When does the well (1 + r + r²/3)e^(−r) first bind in the s wave? Pointwise and averaged bounds

Take H = −∇² − g v(r) (ħ = 1, mass ½) in the continuum in three dimensions, with v(r) = (1 + r + r²/3)e^(−r). Bound states with ℓ = 0 appear at g = g₁, g₂, …. Write the radial function at zero energy as f/r, and bound g₁ by iterating from f₀ = 1. Compare the start 1 − e^(−3r), and the case of v multiplied by e^(−r).

Bounds are rounded outwards (lower ones down, upper ones up), and Temple's parameter ρ is rounded down. Errors and gaps come from the printed numbers.

Let h = Gf be the bounded solution of −h″ = v f with h(0) = 0. G has a positive kernel and eigenvalues 1/gⱼ, so g₁ lies between the extremes of f/Gf for any positive f (Collatz–Wielandt). Put fₙ₊₁ = Gfₙ.

v f₀ = (1 + r + r²/3)e^(−r)
f₁ = 5 − (5 + 7r/3 + r²/3)e^(−r)
f₀/f₁ has its minimum 1/5 = 1/5 = 0.2 at r = ∞, and diverges at r = 0.
v f₁ = (5 + 5r + 5r²/3)e^(−r) − (5 + 22r/3 + 13r²/3 + 10r³/9 + r⁴/9)e^(−2r)
f₂ = 77/4 − (25 + 35r/3 + 5r²/3)e^(−r) + (23/4 + 67r/12 + 13r²/6 + 7r³/18 + r⁴/36)e^(−2r)
f₁/f₂ has its minimum 5/(77/4) = 20/77 ≈ 0.25974 at r = ∞, and has its maximum, from the slopes, (8/3)/(89/12) = 32/89 ≈ 0.35955 at r = 0.
v f₂ = (77/4 + 77r/4 + 77r²/12)e^(−r) − (25 + 110r/3 + 65r²/3 + 50r³/9 + 5r⁴/9)e^(−2r) + (23/4 + 34r/3 + 29r²/3 + 53r³/12 + 41r⁴/36 + 17r⁵/108 + r⁶/108)e^(−3r)
f₃ = 5540927/78732 − (385/4 + 539r/12 + 77r²/12)e^(−r) + (115/4 + 335r/12 + 65r²/6 + 35r³/18 + 5r⁴/36)e^(−2r) − (226517/78732 + 56039r/13122 + 3995r²/1458 + 8425r³/8748 + 569r⁴/2916 + 7r⁵/324 + r⁶/972)e^(−3r)
f₂/f₃ has its minimum (77/4)/(5540927/78732) = 216513/791561 ≈ 0.27353 at r = ∞, and has its maximum, from the slopes, (89/12)/(342623/13122) = 194643/685246 ≈ 0.28405 at r = 0. Then f₄ is found in the same way, but not written out.

G is symmetric, so aᵢ₊ⱼ = ∫₀^∞ v fᵢ fⱼ dr depends only on i + j, and each aₖ/aₖ₊₁ is a Rayleigh quotient above g₁.
a₀ = 1 + 1 + 2/3 = 8/3 ≈ 2.666667
a₁ = 5 + 5 + 10/3 − 5/2 − 11/6 − 13/12 − 5/12 − 1/12 = 89/12 ≈ 7.416667, a₀/a₁ = 32/89 ≈ 0.3595506
a₂ = 342623/13122 ≈ 26.11058, a₁/a₂ = 194643/685246 ≈ 0.2840484
a₃ ≈ 93.9751749, a₂/a₃ ≈ 0.2778455
a₄ ≈ 339.291733, a₃/a₄ ≈ 0.2769745

Temple's inequality needs a number ρ ≤ g₂. Here Tr G = ∫ r v dr = 5, so g₁ ≤ a₁/a₂ ≤ 0.2841 gives g₂ ≥ 1/(5 − 1/0.2841) ≥ 0.675. With ρ = 0.675, g₁ ≥ (ρaₖ₊₁ − aₖ)/(ρaₖ₊₂ − aₖ₊₁) if the numerator is positive, and k = 0 gives about 2.33958/10.2080. The row for fₙ gives the extremes of fₙ₋₁/fₙ, and then Temple's lower and Rayleigh's upper bound from the unrounded moments up to a₂ₙ, each pair with its relative gap.

iterate | least ratio | greatest | gap/g₁ | Temple | Rayleigh | gap/g₁
f₁ | 0.200 | none | open | 0.229 | 0.2841 | 20%
f₂ | 0.259 | 0.360 | 36% | 0.27636 | 0.27698 | 0.22%
f₃ | 0.2735 | 0.2841 | 3.8% | 0.276799 | 0.2768151 | 0.0058%
f₄ | 0.27622 | 0.2779 | 0.61% | 0.27681033 | 0.27681077 | 0.00016%

A validated node count gives 0.276810637 < g₁ < 0.276810638, and g₂ ≈ 1.662. Measured from the middle of that interval, the last step divided the least ratio's error by 5.6 and Rayleigh's by 34. Knowing g₂ ≥ 1.66 would raise Temple's bound at f₂ to 0.276800, and cut its error from 0.16% to 0.0038%.

Starting instead from f₀ = 1 − e^(−3r):
v f₀ = (1 + r + r²/3)e^(−r) − (1 + r + r²/3)e^(−4r)
f₁ = 627/128 − (5 + 7r/3 + r²/3)e^(−r) + (13/128 + r/12 + r²/48)e^(−4r)
f₀/f₁ has its minimum 1/(627/128) = 128/627 ≈ 0.20415 at r = ∞, and has its maximum, from the slopes, 3/(75/32) = 32/25 = 1.28 at r = 0.
v f₁ = (627/128 + 627r/128 + 209r²/128)e^(−r) − (5 + 22r/3 + 13r²/3 + 10r³/9 + r⁴/9)e^(−2r) + (13/128 + 71r/384 + 53r²/384 + 7r³/144 + r⁴/144)e^(−5r)
f₂ = 234387/12500 − (3135/128 + 1463r/128 + 209r²/128)e^(−r) + (23/4 + 67r/12 + 13r²/6 + 7r³/18 + r⁴/36)e^(−2r) − (3509/400000 + 16111r/1200000 + 1981r²/240000 + 43r³/18000 + r⁴/3600)e^(−5r)
f₁/f₂ has its minimum (627/128)/(234387/12500) = 653125/2500128 ≈ 0.26124 at r = ∞, and has its maximum, from the slopes, (75/32)/(717627/100000) = 78125/239209 ≈ 0.32660 at r = 0.
a₀ = 1 + 1 + 2/3 − 1/2 − 1/8 − 1/48 + 1/7 + 1/49 + 2/1029 = 11997/5488 ≈ 2.186042
a₁ ≈ 6.952470, a₀/a₁ ≈ 0.3144267
a₂ ≈ 24.66898, a₁/a₂ ≈ 0.2818305
So a₁/a₂ gives g₁ ≤ 0.2819, an error of 1.8% instead of 2.6%, and f₁/f₂ lies between 0.261 and 0.327, a gap of 24% instead of 36%.

For v multiplied by e^(−r), from f₀ = 1:
v f₀ = (1 + r + r²/3)e^(−2r)
f₁ = 5/8 − (5/8 + 5r/12 + r²/12)e^(−2r)
f₀/f₁ has its minimum 1/(5/8) = 8/5 = 1.6 at r = ∞, and diverges at r = 0.
v f₁ = (5/8 + 5r/8 + 5r²/24)e^(−2r) − (5/8 + 25r/24 + 17r²/24 + 2r³/9 + r⁴/36)e^(−4r)
f₂ = 607/2048 − (25/64 + 25r/96 + 5r²/96)e^(−2r) + (193/2048 + 49r/384 + 53r²/768 + 5r³/288 + r⁴/576)e^(−4r)
f₁/f₂ has its minimum (5/8)/(607/2048) = 1280/607 ≈ 2.1087 at r = ∞, and has its maximum, from the slopes, (5/6)/(139/512) = 1280/417 ≈ 3.0695 at r = 0.
a₀ = 1/2 + 1/4 + 1/12 = 5/6 ≈ 0.8333333
a₁ = 5/16 + 5/32 + 5/96 − 5/32 − 25/384 − 17/768 − 1/192 − 1/1536 = 139/512 ≈ 0.2714844, a₀/a₁ = 1280/417 ≈ 3.069544
a₂ = 1556983/13436928 ≈ 0.1158734, a₁/a₂ = 3647916/1556983 ≈ 2.342939
a₃ ≈ 0.05082606, a₂/a₃ ≈ 2.279804
a₄ ≈ 0.02238709, a₃/a₄ ≈ 2.270329
Tr G = 5/8 = 0.625 and g₁ ≤ a₁/a₂ ≤ 2.343 allow ρ = 5.04. Temple's quotient at f₂ is about 0.140290/0.0620049, so the moments give 2.2625 ≤ g₁ ≤ 2.2704, while f₁/f₂ lies between 2.10 and 3.07. These gaps are 0.35% and 43% of the node count's g₁ ≈ 2.268.